Ising model on the oblique lattice, with J₁, J₂, J₃, J₄, J₅ and J₇

The infinite oblique lattice consists of the integer points (x, y), with metric R² = 3x² + 2xy + 4y². Each site has a spin σ = ±1, and H = Σ J σᵢσⱼ, counting each pair once, with couplings labelled by symmetry class.

class | R² | example | pairs per site
1 | 3 | (0,0) to (1,0) | 1
2 | 4 | (0,0) to (0,1) | 1
3 | 5 | (1,0) to (0,1) | 1
4 | 9 | (0,0) to (1,1) | 1
5 | 12 | (2,0) to (0,1), no site at its midpoint | 1
7 | 16 | (0,0) to (0,2) | 1

Bound the ground-state energy per site, E₀, for (J₁, J₂, J₃, J₄, J₅, J₇) = (−3, −2, 1, −2, 1, 1), (6, 1, 2, −1, −2, 1), (3, 2, 3, 1, 3, 2), (12, 6, 13, −13, −3, 13) and (5, −2, −4, 3, −2, 2).

With spatial averages C = ⟨σᵢσⱼ⟩, the energy per site is E = J₁C₁ + J₂C₂ + J₃C₃ + J₄C₄ + J₅C₅ + J₇C₇. An inequality that holds in every state of a small cluster can be averaged over all the cluster's symmetry images. That makes it a linear constraint on these moments in any configuration, periodic or not. Below, a, b, c, … are the values on a cluster's sites, in order, and brackets give the classes of their pairs. Each step adds a constraint that the last optimum violates, and minimizes E again. The steps were picked from a wider search, with the final certificate known.

For (−3, −2, 1, −2, 1, 1), E = −3C₁ − 2C₂ + C₃ − 2C₄ + C₅ + C₇. Term by term, E ≥ −10 at the moments (C₁, C₂, C₃, C₄, C₅, C₇) = (1, 1, −1, 1, −1, −1).
On the triangle a (0,0), b (1,0), c (0,1) [ab in class 1; ac in 2; bc in 3], ⟨(b+c−a)²⟩ = 3 − 2C₁ − 2C₂ + 2C₃ ≥ 1, as the sum is odd, so L₁ = 1 − C₁ − C₂ + C₃ ≥ 0. It was −2 at the last optimum; now linear programming gives E ≥ −8 at (1, 1, 1, 1, −1, −1).
On the triangle a (1,0), b (2,0), c (0,1) [ab in 1; ac in 3; bc in 5], (b+c−a)² ≥ 1 gives L₂ = 1 − C₁ − C₃ + C₅ ≥ 0. It was −2; now E ≥ −6 at (1, 1, 1, 1, 1, −1).
On (0,0), (0,1), (0,2) [ab, bc in 2; ac in 7], (a−b+c)² ≥ 1 gives L₃ = 1 − 2C₂ + C₇ ≥ 0. It was −2, but (1, 0, 0, 1, 0, −1) still reaches −6.
On (0,0), (1,0), (1,1) [ab in 1; bc in 2; ac in 4], (b+c−a)² ≥ 1 gives L₄ = 1 − C₁ + C₂ − C₄ ≥ 0. It was −1; now E ≥ −16/3 at (1/3, 1/3, −1/3, 1, −1, −1/3).
The certificate is E + 16/3 = (4/3)L₁ + (1/3)L₂ + L₃ + (4/3)L₄ + (2/3)(1 − C₄) + (2/3)(1 + C₅), in which no term is negative. From above, a search of periodic cells suggests σ = −1 only where x − y ≡ 0, 1, 2 mod 6 (6-site cell). Per cell 2 of 6, 2 of 6, 4 of 6, 0 of 6, 6 of 6 and 4 of 6 pairs are antiparallel, which matches the optimum, so E₀ = −16/3.
Relative to the ordering energy (a uniformly random configuration’s energy minus this one’s), 16/3, the gap went 88%, 50%, 13%, 13%, 0, and dropping one constraint reopens it to 50% (L₁), 13% (L₂), 13% (L₃) or 13% (L₄). As C₇ = −1/3 − (2/3)L₁ − (2/3)L₂ + L₃ + (4/3)L₄ − (4/3)(1 − C₄) + (2/3)(1 + C₅), any configuration within ε of E₀ has −1/3 − 2ε ≤ C₇ ≤ −1/3 + ε.

For (6, 1, 2, −1, −2, 1), E = 6C₁ + C₂ + 2C₃ − C₄ − 2C₅ + C₇. With L₁ to L₄, E ≥ −13 at (−1, −1, −1, 1, 1, −1).
On the sites of L₁, (a+b+c)² ≥ 1 gives L₅ = 1 + C₁ + C₂ + C₃ ≥ 0. It was −2; now E ≥ −10 at (−1, 0, 0, 1, 1, −1).
On the sites of L₄, (a+b−c)² ≥ 1 gives L₆ = 1 + C₁ − C₂ − C₄ ≥ 0. It was −1; now E ≥ −9 at (−1, −1, 1, 1, 1, −1).
On the sites of L₂, (a+b−c)² ≥ 1 gives L₇ = 1 + C₁ − C₃ − C₅ ≥ 0. It was −2; now E ≥ −15/2 at (−1/2, 0, −1/2, 1/2, 1, −1).
The certificate is E + 15/2 = (3/4)L₃ + (7/2)L₅ + L₆ + (3/2)L₇ + (1/2)(1 − C₅) + (1/4)(1 + C₇). Take σ = −1 only where x + 2y ≡ 0, 1, 3, 6 mod 8 (8-site cell). Per cell 6 of 8, 4 of 8, 6 of 8, 2 of 8, 0 of 8 and 8 of 8 pairs are antiparallel, which matches the optimum, so E₀ = −15/2.
Relative to the ordering energy, 15/2, the gap went 73%, 33%, 20%, 0, and dropping one constraint reopens it to 20% (L₃), 73% (L₅), 20% (L₆) or 20% (L₇). For general couplings the multipliers are (J₁ − 2J₂ + J₃ + 3J₄)/4 on L₃, (J₁ + J₃ + J₄)/2 on L₅, −J₄ on L₆, (J₁ − J₃ + J₄)/2 on L₇, (J₃ − J₁ − J₄ − 2J₅)/2 on (1 − C₅) and (2J₂ + 4J₇ − J₁ − J₃ − 3J₄)/4 on (1 + C₇). Varying J₇ alone, the proof holds for J₇ ≥ 3/4. Below 3/4 the structure is beaten by σ = −1 only where x ≡ 0 mod 2 (2-site cell), with moments (−1, 1, −1, −1, 1, 1).

For (3, 2, 3, 1, 3, 2), E = 3C₁ + 2C₂ + 3C₃ + C₄ + 3C₅ + 2C₇. With L₁ to L₇, E ≥ −9 at (−1, 0, 0, −1, −1, −1).
On the sites of L₂, (a+b+c)² ≥ 1 gives L₈ = 1 + C₁ + C₃ + C₅ ≥ 0. It was −1; now E ≥ −8 at (−1, −1, 1, −1, −1, −1).
On the sites of L₃, (a+b+c)² ≥ 1 gives L₉ = 1 + 2C₂ + C₇ ≥ 0. It was −2; now E ≥ −6 at (−1, 0, 0, −1, 0, −1).
On (0,0), (1,1), (0,2) [bc in 3; ab in 4; ac in 7], (a+b+c)² ≥ 1 gives L₁₀ = 1 + C₃ + C₄ + C₇ ≥ 0. It was −1, but (−1, 0, 1, −1, −1, −1) still reaches −6.
On the sites of L₄, (a+b+c)² ≥ 1 gives L₁₁ = 1 + C₁ + C₂ + C₄ ≥ 0. It was −1; now E ≥ −11/2 at (−1/2, 0, 1/2, −1/2, −1, −1).
The certificate is E + 11/2 = (5/2)L₈ + (3/4)L₉ + (1/2)L₁₀ + (1/2)L₁₁ + (1/2)(1 + C₅) + (3/4)(1 + C₇). Take σ = −1 only where x − 2y ≡ 0, 1, 3, 6 mod 8 (8-site cell). Per cell 6 of 8, 4 of 8, 2 of 8, 6 of 8, 8 of 8 and 8 of 8 pairs are antiparallel, which matches the optimum, so E₀ = −11/2.
Relative to the ordering energy, 11/2, the gap went 64%, 45%, 9.1%, 9.1%, 0, and dropping one constraint reopens it to 45% (L₈), 27% (L₉), 9.1% (L₁₀) or 9.1% (L₁₁). The simpler choice of σ = −1 only where 2x + y ≡ 0, 1 mod 4 (4-site cell) has moments (−1, 0, 0, 0, 0, −1), so the certificate's nonzero term is 1 + C₅ = 1, and it lies (1/2)·1 = 1/2 above the lower bound.

For (12, 6, 13, −13, −3, 13), E = 12C₁ + 6C₂ + 13C₃ − 13C₄ − 3C₅ + 13C₇. With L₁ to L₁₁, E ≥ −42 at (0, 0, −1, 1, 1, −1).
On the sites of L₂, (a−b+c)² ≥ 1 gives L₁₂ = 1 − C₁ + C₃ − C₅ ≥ 0. It was −1; now E ≥ −39 at (0, 0, −1, 1, 0, −1).
The certificate is E + 39 = 10L₅ + 5L₆ + (1/2)L₉ + 3L₁₂ + 8(1 − C₄) + (25/2)(1 + C₇). Take σ = −1 only where x − y ≡ 0, 1 mod 4 (4-site cell). Per cell 2 of 4, 2 of 4, 4 of 4, 0 of 4, 2 of 4 and 4 of 4 pairs are antiparallel, which matches the optimum, so E₀ = −39.
Relative to the ordering energy, 39, the gap went 7.7%, 0, and dropping one constraint reopens it to 6.4% (L₆), 0.85% (L₉) or 7.7% (L₁₂). Dropping just L₅ costs nothing. For general couplings the multipliers are J₃ + J₅ on L₅, J₁ − J₃ − 2J₅ on L₆, (J₁ + J₂ − 2J₃ − 3J₅)/2 on L₉, −J₅ on L₁₂, J₃ + 2J₅ − J₁ − J₄ on (1 − C₄) and (2J₃ + 3J₅ + 2J₇ − J₁ − J₂)/2 on (1 + C₇). Varying J₃ alone, the proof holds for 5 ≤ J₃ ≤ 27/2. Below 5 the structure is beaten by σ = −1 only where x + 2y ≡ 0, 1, 3, 6 mod 8 (8-site cell), with moments (−1/2, 0, −1/2, 1/2, 1, −1).

For (5, −2, −4, 3, −2, 2), E = 5C₁ − 2C₂ − 4C₃ + 3C₄ − 2C₅ + 2C₇. With L₁ to L₁₂, E ≥ −10 at (−1, 1, 1, −1, −1, 1).
On the sites of L₁, (a+b−c)² ≥ 1 gives L₁₃ = 1 + C₁ − C₂ − C₃ ≥ 0. It was −2; now E ≥ −9 at (0, 0, 1, −1, 0, −1).
The certificate is E + 9 = 2L₃ + 2L₇ + (5/2)L₁₁ + (1/2)L₁₃ + (3/2)(1 − C₃) + (1/2)(1 + C₄). Take σ = −1 only where x + y ≡ 0, 1 mod 4 (4-site cell). Per cell 2 of 4, 2 of 4, 0 of 4, 4 of 4, 2 of 4 and 4 of 4 pairs are antiparallel, which matches the optimum, so E₀ = −9.
Relative to the ordering energy, 9, the gap went 11%, 0, and dropping one constraint reopens it to 22% (L₇) or 11% (L₁₃). Dropping just L₃ or L₁₁ costs nothing. As C₁ = (1/2)L₁₁ + (1/2)L₁₃ − (1/2)(1 − C₃) − (1/2)(1 + C₄), any configuration within ε of E₀ has −ε ≤ C₁ ≤ ε.

The searches whose results were kept took 0.3 s.